Lower bounds from smaller clusters, for an exciton on a neutral donor with hole mass 1 and electron masses 1.5 and 1 in a plane

Four point charges move in a continuous plane, with H = Σ pᵢ²/2mᵢ + Σᵢ<ⱼ qᵢqⱼ/rᵢⱼ and ħ = 1. Particles 1 to 4 have charges +1, −1, +1, −1 and masses ∞, 1.5, 1, 1. E is the bottom of the spectrum. Labels such as 12 name groups of particles. Bound E by splitting H.

Bounds are rounded outwards (lower ones down, upper ones up). Gaps, and percentages of them, come from the printed numbers.

If H is split into pieces, E is at least the sum of their ground energies. An attraction −g/r with kinetic energy νk²/2, where the momentum k is conjugate to the separation, has the ground energy −2g²/ν. An isolated pair has ν = 1/mᵢ + 1/mⱼ:
attracting pairs | g | ν | energy alone
12 | 1 | 2/3 | −3
14 | 1 | 1 | −2
23 | 1 | 5/3 | −1.2
34 | 1 | 2 | −1

Drop the repulsions (13, 24) and divide each particle's kinetic energy equally among its attractions. Rounded down, the pairs get ν₁₂ = 1/3; ν₁₄ = 0.5; ν₂₃ = 5/6; ν₃₄ = 1, so E ≥ −2[1/(1/3) + 1/0.5 + 1/(5/6) + 1/1] = −14.400. Better, particle 2 gives all to 12; 3 gives 0.67 to 23 and 0.33 to 34; 4 gives 0.67 to 14 and 0.33 to 34. Then ν₁₂ = 2/3; ν₁₄ = ν₂₃ = 0.67; ν₃₄ = 0.66, and E ≥ −2[1/(2/3) + 2 × 1/0.67 + 1/0.66] ≥ −12.001.

Any combination Σcₙpₙ with cⱼ − cᵢ = 1 (and c₁ = 0) is conjugate to the separation of i and j. A semidefinite program picks
k₁₂ = p₂ + 0.254p₃ + 0.055p₄, ν₁₂ = 0.593
k₁₄ = 0.031p₂ + 0.215p₃ + p₄, ν₁₄ = 0.795
k₂₃ = −0.26p₂ + 0.74p₃ + 0.116p₄, ν₂₃ = 1.004
k₃₄ = −0.059p₂ − 0.585p₃ + 0.415p₄, ν₃₄ = 1.093
To three decimals, Σνk² is 0.665p₂² + 0.999p₃² + 0.999p₄² + 0.001p₂·p₃, and twice the kinetic energy is 0.667p₂² + p₃² + p₄². Unrounded, the latter minus the former is positive semidefinite. So E ≥ −2[1/0.593 + 1/0.795 + 1/1.004 + 1/1.093] ≥ −9.711.

A triple can also keep part of a repulsion. Each takes a positive part of the kinetic form, which fixes its three ν (rounded here, with their shares of the isolated values; the rest of each is spent in triples that lack that pair). Its energy is at least inf (hφ)/φ for its Hamiltonian h and any φ > 0 (Barta). Here log φ is a polynomial of 255 terms in compactified distances, and Bernstein expansions verify the infimum. With optimized shares:
124: potential −0.6/r₁₂ − 0.76/r₁₄ + 0.82/r₂₄, with ν₁₂ = 0.3726 (56%), ν₁₄ = 0.5869 (59%), ν₂₄ = 0.7290 (44%). Its pair 14 alone would have −1.968, and the triple is above −1.9994.
123: potential −0.4/r₁₂ − 0.83/r₂₃ + 0.68/r₁₃, with ν₁₂ = 0.2876 (43%), ν₂₃ = 0.9951 (60%), ν₁₃ = 0.3060 (31%). Its pair 23 alone would have −1.385, and the triple is above −1.4057.
234: potential −0.17/r₂₃ − 0.33/r₃₄ + 0.18/r₂₄, with ν₂₃ = 0.3118 (19%), ν₃₄ = 0.5419 (27%), ν₂₄ = 0.0610 (3.7%). Its pair 34 alone would have −0.4019, and the triple is above −0.4747, by a smaller φ of 71 terms.
134: potential −0.24/r₁₄ − 0.67/r₃₄ + 0.32/r₁₃, with ν₁₄ = 0.3393 (34%), ν₃₄ = 1.0661 (53%), ν₁₃ = 0.2382 (24%). Its pair 34 alone would have −0.8421, and the triple is above −0.8646.
So E ≥ −1.9994 − 1.4057 − 0.4747 − 0.8646 ≥ −4.745.

From above, 200 correlated Gaussians give E ≤ −4.127, in ball arithmetic. Relative to that energy:
pieces | E ≥ | gap | seconds
pairs, equal shares | −14.400 | 249% | –
pairs, tuned shares | −12.001 | 191% | –
pairs, mixed momenta | −9.711 | 135% | 0.04
triples | −4.745 | 15% | 240
Thus −4.745 ≤ E ≤ −4.127, from the row for triples. Triples close 89% of the gap that pairs leave.

The rest is uncertified. The triples' own trial energies add up to −4.636, so up to about 18% of their gap comes from bounding them, and the rest from the splitting. With the repulsions dropped, the best triples would give about −9.28. In the Gaussian state the repulsion is 1.29 (13) and 1.41 (24), or 48% of the pairs' gap of 5.584. Each triple's mean in that state exceeds its bound. The last column is the loss, relative to |E|, of the best splitting without that triple and its copies.
triple | mean | excess, over all copies | loss without it
124 | −1.8222 | 0.1772 | 23%
123 | −1.2363 | 0.1694 | 20%
234 | −0.3291 | 0.1456 | 5.3%
134 | −0.7396 | 0.1250 | 7.1%

The relaxations' optimal ⟨1/r⟩, beside the Gaussian state's:
pairs | coupling | pairs' optimum | triples' optimum | Gaussians
12 | −1 | 6.75 | 4.8 | 5.42
13 | +1 | dropped | 1.3 | 1.29
14 | −1 | 5.03 | 2.7 | 2.07
23 | −1 | 3.98 | 2.1 | 1.52
24 | +1 | dropped | 1.2 | 1.41
34 | −1 | 3.66 | 2.2 | 1.94